Weighted clusters for the spin-1/2 Heisenberg model on the J₁–J₂–J₃ triangular lattice, J = (1, 0.5, 0.2)

Spins 1/2 sit on the infinite J₁–J₂–J₃ triangular lattice. Its 2D cell has one site (A), and A(1,0) is A shifted by (1,0) cells. Each cell's nine bonds form three symmetry classes:
class 1, J₁ = 1: A–A(1,0), A–A(0,1), A–A(1,−1) (first neighbours, making a connected net)
class 2, J₂ = 0.5: A–A(1,1), A–A(2,−1), A–A(1,−2) (second neighbours, making separate nets)
class 3, J₃ = 0.2: A–A(2,0), A–A(0,2), A–A(2,−2) (third neighbours, making separate nets)
H = Σ J Sᵢ·Sⱼ counts each bond once, with ħ = 1. Bound the ground-state energy per site, e.

Bounds are rounded outwards (lower ones down, upper ones up), and a tiny safety margin can shift even round values. Gaps and percentages come from the printed numbers.

Let c₁, c₂, c₃ be the means of ⟨S·S⟩ over each class. Then e = 3c₁ + 1.5 c₂ + 0.6 c₃. Adding angular momenta shows −c₃ ≥ −1/4 on a bond and 12c₁ + 6c₂ + 3c₃ ≥ −9/4 on a 7-site simplex (A, A(1,0), A(−1,0), A(0,1), A(0,−1), A(1,−1), A(−1,1)). Multiplying by 0.15 and 0.25 and summing gives e ≥ −0.6000.

Any state bounds e from above. These repeat a unit along the given cell vectors, perhaps with commuting or disjoint gates on top, so that interval arithmetic can evaluate them on the infinite lattice.
optimized unit | repeated by | e ≤
five unentangled spins | (2,−5) (1,0) | −0.2372
five spins with 45 commuting gates exp(−iθSᶻSᶻ), one a bond, in local axes | (2,−5) (1,0) | −0.3776
one 16-site cluster | (3,2) (2,−4) | −0.4225
one 16-site cluster joined by three 4-site gates | (3,2) (2,−4) | −0.4229

For Anderson's cluster bound, spread one cell's total couplings, 3 for c₁, 1.5 for c₂ and 0.6 for c₃, over the matching terms in a cluster, to make an operator W. Averaged over its symmetry copies, ⟨W⟩ = e in the ground state, so e ≥ λ for its lowest eigenvalue λ. The weights can be tuned, and other terms added with weights that cancel over equivalent places, since neither changes that average. These are six of 50 clusters tried with tuned weights, each the best trade-off of bound and simplicity in its size range, except IV, picked as a weaker contrast:
I, A with four of its 18 neighbours: A, A(−1,0), A(0,−1), A(−1,1), A(1,0)
II, a 6-site simplex with two of its 30 neighbours: A, A(1,0), A(−1,0), A(0,−1), A(1,−1), A(1,−2), A(−1,−1), A(0,−2)
III, A with ten of its 18 neighbours: A, A(−1,0), A(0,−1), A(−1,1), A(1,0), A(0,1), A(1,−1), A(−1,−1), A(−2,1), A(1,−2), A(−1,2)
IV, a 6-site simplex with six of its 31 neighbours: A, A(0,1), A(2,0), A(1,1), A(1,−1), A(2,−1), A(0,−1), A(−1,1), A(0,2), A(2,1), A(3,−1), A(2,−2)
V, A with twelve of its 18 neighbours: A, A(1,0), A(−1,0), A(0,1), A(0,−1), A(1,−1), A(−1,1), A(1,1), A(−1,−1), A(2,−1), A(−2,1), A(1,−2), A(−1,2)
VI, a 5-site simplex with ten of its 30 neighbours: A, A(1,0), A(−1,0), A(0,1), A(0,−1), A(1,−1), A(−1,1), A(1,1), A(−1,−1), A(2,−2), A(−2,2), A(2,−1), A(−2,1), A(1,−2), A(−1,2)

The table has certified lower bounds on e, with the number of free weights in brackets. The gap is from a row's best bound to the best trial state's energy, relative to that energy's magnitude, 0.4229.
cluster | sites | bonds by class | equal weights | tuned weights | added pair terms | added four-site terms | gap | seconds
I | 5 | 6+3+1 | −0.8251 | −0.7978 (4) | none free | −0.7978 (5) | 89% | <0.1
II | 8 | 14+7+5 | −0.7404 | −0.5880 (12) | none free | −0.5789 (75) | 37% | 0.5
III | 11 | 20+13+11 | −0.6619 | −0.5371 (22) | −0.5371 (25) | not run | 27% | 0.9
IV | 12 | 18+12+15 | −0.8404 | −0.7870 (3) | none free | −0.7619 (16) | 80% | 1
V | 13 | 24+18+15 | −0.6316 | −0.5122 (5) | none free | −0.5038 (51) | 19% | 6
VI | 15 | 30+22+17 | −0.6055 | −0.4992 (19) | −0.4982 (26) | not run | 18% | 15
On VI, tuned weights close 58% of the gap from −0.6055 and added pair terms 0.55%. The 11 sites of III beat the 12 of IV by 0.2248.

Number the sites of V from 1 to 13. Each row's terms share its weight evenly.
for | terms | equal weight | mean in a ground state of that W | tuned weight
c₁ | 1–2, 1–3, 1–4, 1–5, 1–6, 1–7 | 0.75 | −0.116 | 1.648
c₁ | 2–4, 2–6, 3–5, 3–7, 4–7, 5–6 | 0.75 | 0.009 | 0.729
c₁ | 2–8, 2–10, 3–9, 3–11, 4–8, 4–13, 5–9, 5–12, 6–10, 6–12, 7–11, 7–13 | 1.5 | −0.321 | 0.623
c₂ | 1–8, 1–9, 1–10, 1–11, 1–12, 1–13 | 0.5 | −0.042 | 0.752
c₂ | 2–5, 2–7, 3–4, 3–6, 4–6, 5–7 | 0.5 | −0.107 | 0.618
c₂ | 8–10, 8–13, 9–11, 9–12, 10–12, 11–13 | 0.5 | −0.025 | 0.13
c₃ | 2–3, 4–5, 6–7 | 0.12 | −0.051 | 0.255
c₃ | 2–12, 2–13, 3–12, 3–13, 4–10, 4–11, 5–10, 5–11, 6–8, 6–9, 7–8, 7–9 | 0.48 | 0.048 | 0.345
Equal weights let c₁ be −0.321 on 2–8 but 0.009 on the equivalent 2–4. Tuning gives these two terms the weights 0.052 and 0.12, and both means become −0.141 in a mixture of the tuned W's lowest states. For total Sᶻ = 1/2, 3/2, 5/2, 7/2, 9/2, W's lowest levels are −0.5123, −0.5120, −0.5120, −0.4831, −0.3162, and no other sector goes below the least of them. With these rounded weights, interval Cholesky factorization proves W ≥ −0.5124, so e ≥ −0.5124. The table's −0.5122 comes from a separate certificate, with the weights tuned to seven decimals.

The best lower bound is the table's entry for VI with added pair terms, whose certificate isn't printed. So −0.4982 ≤ e ≤ −0.4229, which is 0.1857 to 0.2610 below the unentangled state's −0.2372.
uncertified mean | optimum of cluster VI | best trial state | difference × coefficient in e
c₁ | −0.1413 | −0.1507 | −0.0282
c₂ | −0.0802 | 0.0076 | 0.1317
c₃ | 0.0768 | 0.0294 | −0.0284
The last column adds up to 0.0751, which differs from cluster VI's gap of 0.0753 owing to rounding.

Retuning cluster V, without added terms, at other values of J₃ gives these bounds, beside its uncertified means:
J₃ | e ≥ | c₁ | c₂ | c₃
−0.4 | −0.8853 | −0.14 | −0.12 | 0.24
−0.2 | −0.7425 | −0.14 | −0.11 | 0.23
0 | −0.6067 | −0.15 | −0.11 | 0.21
0.4 | −0.5541 | −0.11 | −0.03 | −0.14
0.6 | −0.6540 | −0.08 | −0.05 | −0.19
1 | −0.9113 | −0.05 | −0.06 | −0.23
Used as a trial state at another J₃, the original ground state has energy e + (3c₃)(J₃ − 0.2), which can't be below that row's bound. Since e ≤ −0.4229, J₃ = 0.6 gives c₃ ≥ (−0.6540 + 0.4229)/1.2 ≥ −0.193.